Magnetization steps of spins 1 on a polyhedron of 6 quadrilaterals and 8 pentagons

All 20 sites have spin s = 1. H = Σ J Sᵢ·Sⱼ over 32 bonds:
J = 1 on the path 1–2–…–20, 1–7, 1–12, 2–5, 3–13, 4–15, 6–16, 7–20, 8–12, 9–19, 10–18, 11–14, 14–17, 16–20
Bound the lowest energy E(S) of each total spin. With M the total Sᶻ, which M are provably the ground state's in H − hM?

Bounds on E(S) are rounded outwards (lower ones down, upper ones up), and the largest ε is rounded up. Gaps come from the printed bounds.

The polarized state has E(20) = 32×1 = 32. A magnon Σ uᵢS⁻ᵢ lowers this by ε if εuᵢ = Σⱼ J sⱼ(uᵢ − uⱼ). Here Σⱼ J sⱼ is 3 on {1…6,8,9,10,11,13,15,17,18,19,20} and 4 on {7,12,14,16}, which leads to ε(ε − 2)²(ε − 4)³(ε² − 4ε + 2)(ε² − 8ε + 10)(ε² − 8ε + 14)²(ε³ − 10ε² + 28ε − 20)² = 0. The largest ε is the top root of ε² − 8ε + 10, just under 6.4495. With each spin split into 2s spins 1/2, magnons are bosons whose hard cores and SᶻSᶻ repulsion (J > 0) only raise the energy, so E(20 − k) ≥ 32 − 6.4495k, and ε is the saturation field.

For S = 6, split H − 2M into solvable pieces, whose minima add up to a lower bound. S(A) sums the spins on the sites A, and a ⊗ b → c gives the sizes of two spins and of their sum. M′ is a piece's own M:
  S₁·S₂ − M′ is least at 1 ⊗ 1 → 0: −2 − 1×0 = −2; likewise S₃·S₁₃, S₄·S₁₅, S₅·S₆, S₈·S₉, S₁₀·S₁₁, S₁₇·S₁₈ and S₁₉·S₂₀
  S(1,8)·S(7,12) − M′ is least at 2 ⊗ 2 → 0: −6 − 1×0 = −6; likewise S(6,20)·S(7,16), S(11,13)·S(12,14) and S(14,16)·S(15,17)
  S(2,4)·S(3,5) − M′ is least at 2 ⊗ 2 → 0: −6 − 1×0 = −6; likewise S(9,18)·S(10,19)
The pieces' fields total 2×1 = 2 on every site. The sum is −8×2 − 4×6 − 2×6 = −52, so at M = S, E(S) ≥ −52 + 2S.

A moment bound minimizes ⟨H⟩ requiring only ⟨O†O⟩ ≥ 0 for spin polynomials O of a given degree, and that S² acts as S(S+1) in the moments used. From degree 2 it also uses two facts about a sector's lowest state: ⟨[H, Sᵢ·Sⱼ×Sₖ]⟩ = 0, and ⟨[O, [H, O]]⟩ ≥ 0 for O = Σ c Sᵢ·Sⱼ. At S = 6 the sizes are 22 (<0.1 s) and 1326 (8 s) moments. Certified bounds on E(S), with the pieces retuned for each S:
S | multiplets | magnons ≥ | pieces ≥ | degree 1 ≥ | degree 2 ≥ | trial ≤
19 | 19 | 25.550 | 25.000 | 0.707 | 25.267 | 25.551
18 | 190 | 19.101 | 18.000 | −4.891 | 19.023 | 19.440
17 | 1310 | 12.651 | 11.333 | −10.194 | 13.194 | 13.811
16 | 6935 | 6.202 | 5.333 | −15.202 | 7.702 | 8.670
15 | 29,849 | −0.248 | −0.667 | −19.915 | 2.524 | 3.659
14 | 108,186 | −6.697 | −6.667 | −24.334 | −2.347 | −1.286
13 | 338,010 | −13.147 | −12.000 | −28.459 | −6.913 | −5.748
12 | 925,395 | −19.596 | −17.000 | −32.288 | −11.173 | −9.705
11 | 2,246,465 | −26.046 | −22.000 | −35.824 | −15.127 | −13.634
10 | 4,877,300 | −32.495 | −26.000 | −39.064 | −18.774 | −17.419
9 | 9,528,500 | −38.945 | −30.000 | −42.010 | −22.111 | −20.687
8 | 1.7×10⁷ | −45.394 | −34.000 | −44.662 | −25.134 | −23.558
7 | 2.7×10⁷ | −51.844 | −38.000 | −47.018 | −27.834 | −26.423
6 | 3.9×10⁷ | −58.293 | −40.000 | −49.081 | −30.192 | −29.026
5 | 5.1×10⁷ | −64.743 | −42.000 | −50.838 | −32.175 | −30.975
4 | 5.9×10⁷ | −71.192 | −42.000 | −52.143 | −33.726 | −32.938
3 | 6.1×10⁷ | −77.642 | −42.000 | −52.948 | −34.724 | −33.599
2 | 5.4×10⁷ | −84.091 | −42.000 | −53.253 | −35.238 | −34.266
1 | 3.7×10⁷ | −90.541 | −42.000 | −53.047 | −35.328 | −34.106
0 | 1.3×10⁷ | −96.990 | −42.000 | −51.944 | −35.026 | −33.989

Relative to the spectrum's width, about 32 + 34.266 = 66.266, the worst gaps to the trial energies are 95.1% for magnons (at S = 0), 17% for pieces (at S = 7), 37% for degree 1 (at S = 19) and 2.4% for degree 2 (at S = 8).

M = S is lowest wherever its trial energy − hS is below the lower bound − hS′ of every other spin S′. That proves no step below saturation.